Bounds on ground-state correlations in the t–J–V model on the chain at n = 1/2

Spin-½ electrons move on an infinite one-dimensional lattice, and the operators c are projected so that no site is doubly occupied. The bonds are j–(j+1). Each site has two bonds.

  H = Σ_bonds [−t T_ij + V n_i n_j + J(S_i·S_j − (1/4) n_i n_j)],

with T_ij = Σ_σ (c†_iσ c_jσ + h.c.), n_i = n_i↑ + n_i↓ and S_i the spin at i. Here t = 1, V = 1 and J = 0.4. There are n = 1/2 electrons per site, and e is the ground-state energy per site. What can be proved about ⟨n_0 n_1⟩ and ⟨T_01⟩ and about other local means, in any ground state averaged over the translations and point symmetries of H?

Bounds and proved ranges are rounded outwards (lower ends down, upper ends up), and a tiny safety margin can shift even round values. Percentages and ratios come from the printed numbers.

Averaging also over spin rotations changes none of the means bounded here. The state's expectation values (moments) have the given density, and obey four more kinds of constraint. Minimizing and maximizing a mean over all symmetric moments that do so is a semidefinite program, whose dual certifies the range.

Positivity: ⟨O†O⟩ ≥ 0 for every O on one bond, and for all linear combinations of the following. Operators are taken from windows: those of radius 0 to 9, counted in bonds, around the sites 0 1 2 3 4 5 hold 6, 8, 10, 12, …, 22 and 24 sites. The largest supplies c_i. That of radius 6 supplies S_i; n_i; c†_i c_j; c_i c_j; ñ_i c_j; S_i c_j; S_i S_j. Here a pair i, j is a bond; ñ_i = n_i − 2/3. Adjoints and all spin components are included. Positivity is also imposed for all O on the sites 0 1 2 3 4. These involve 750 moments and give e ≥ −0.5474.

Energy: a ground state lies below every trial state. Uncorrelated sites, filled at random, have energy 0.225. A Fermi sea with one fixed spin direction on each site in a doubled cell (a net spin of 0.25 per site, densities that differ by up to 0.17 on equivalent sites) gives e ≤ −0.4887. Matrix-product states of bond dimension 16, 40 and 100 give e ≤ −0.5353, −0.5365 and −0.5367. So the moments' energy is held below −0.5367.

Stationarity: ⟨[H, O]⟩ = 0 for every number-conserving O. A search among O of low degree gave four independent equations with no new moments, raising the bound to −0.5471.

Stability: the state is a ground state of H − μN for some chemical potential μ, so ⟨O†[H − μN, O]⟩ ≥ 0. This is imposed for linear combinations of one-site operators from the window of radius 6. Since μ is unknown, they have to conserve N. For Hermitian O it is the sum rule ⟨[O, [H, O]]⟩ ≥ 0:
  O = n_0 gives 2⟨T_01⟩ ≥ 0;
  O = Sᶻ_0 gives 0.5⟨T_01⟩ − (8/15)⟨S_0·S_1⟩ ≥ 0.

The table has the proved ranges as constraints are added, and then as some are weakened again.
constraints | ⟨n_0 n_1⟩ | ⟨T_01⟩ | seconds
single bonds and energy | 0.0000 to 0.1782 | 0.5366 to 1.0000 | <0.1
positivity and energy | 0.1035 to 0.1518 | 0.6060 to 0.6413 | 7
+ stationarity | 0.1192 to 0.1421 | 0.6174 to 0.6373 | 8
+ stability | 0.1192 to 0.1421 | 0.6174 to 0.6373 | 8
all four, with the mean-field ceiling −0.4887 | 0.1036 to 0.1688 | 0.5592 to 0.6373 | 8
no energy ceiling | 0.0569 to 0.5001 | −0.0001 to 0.6373 | 5
no energy ceiling and no stability | 0.0569 to 0.5001 | −0.6352 to 0.6373 | 6
For ⟨n_0 n_1⟩, stationarity narrows the range by 53%. With no ceiling it is 19 times as wide. For ⟨T_01⟩, stationarity narrows the range by 44%. With no ceiling it is 32 times as wide, and there stability cuts 50% of the range.

With all constraints, the proved ranges are these, beside uncertified values.
mean | bonds apart | proved range | best trial state | mean field
⟨T_01⟩ | 1 | 0.6174 to 0.6373 | 0.6294 | 0.6318
⟨T_02⟩ | 2 | 0.187 to 0.315 | 0.253 | 0.000
⟨T_03⟩ | 3 | −0.047 to 0.240 | 0.114 | −0.203
⟨T_04⟩ | 4 | −0.224 to 0.149 | −0.006 | 0.000
⟨S_0·S_1⟩ | 1 | −0.080 to −0.043 | −0.064 | 0.036
⟨S_0·S_2⟩ | 2 | −0.144 to −0.067 | −0.106 | 0.064
⟨S_0·S_3⟩ | 3 | −0.079 to 0.022 | −0.017 | 0.058
⟨S_0·S_4⟩ | 4 | −0.094 to 0.073 | 0.030 | 0.064
⟨n_0 n_1⟩ | 1 | 0.1192 to 0.1421 | 0.1316 | 0.1430
⟨n_0 n_2⟩ | 2 | 0.256 to 0.286 | 0.269 | 0.255
⟨n_0 n_3⟩ | 3 | 0.198 to 0.256 | 0.231 | 0.233
⟨n_0 n_4⟩ | 4 | 0.202 to 0.314 | 0.257 | 0.256

The sign of the spin correlation is antiferromagnetic for ⟨S_0·S_1⟩ and ⟨S_0·S_2⟩, and left open for ⟨S_0·S_3⟩ and ⟨S_0·S_4⟩. The ranges exclude the mean-field value of 7 of these means. The energy itself is known to 1.4% of the 0.7617 gained over the uncorrelated sites: −0.5471 ≤ e ≤ −0.5367.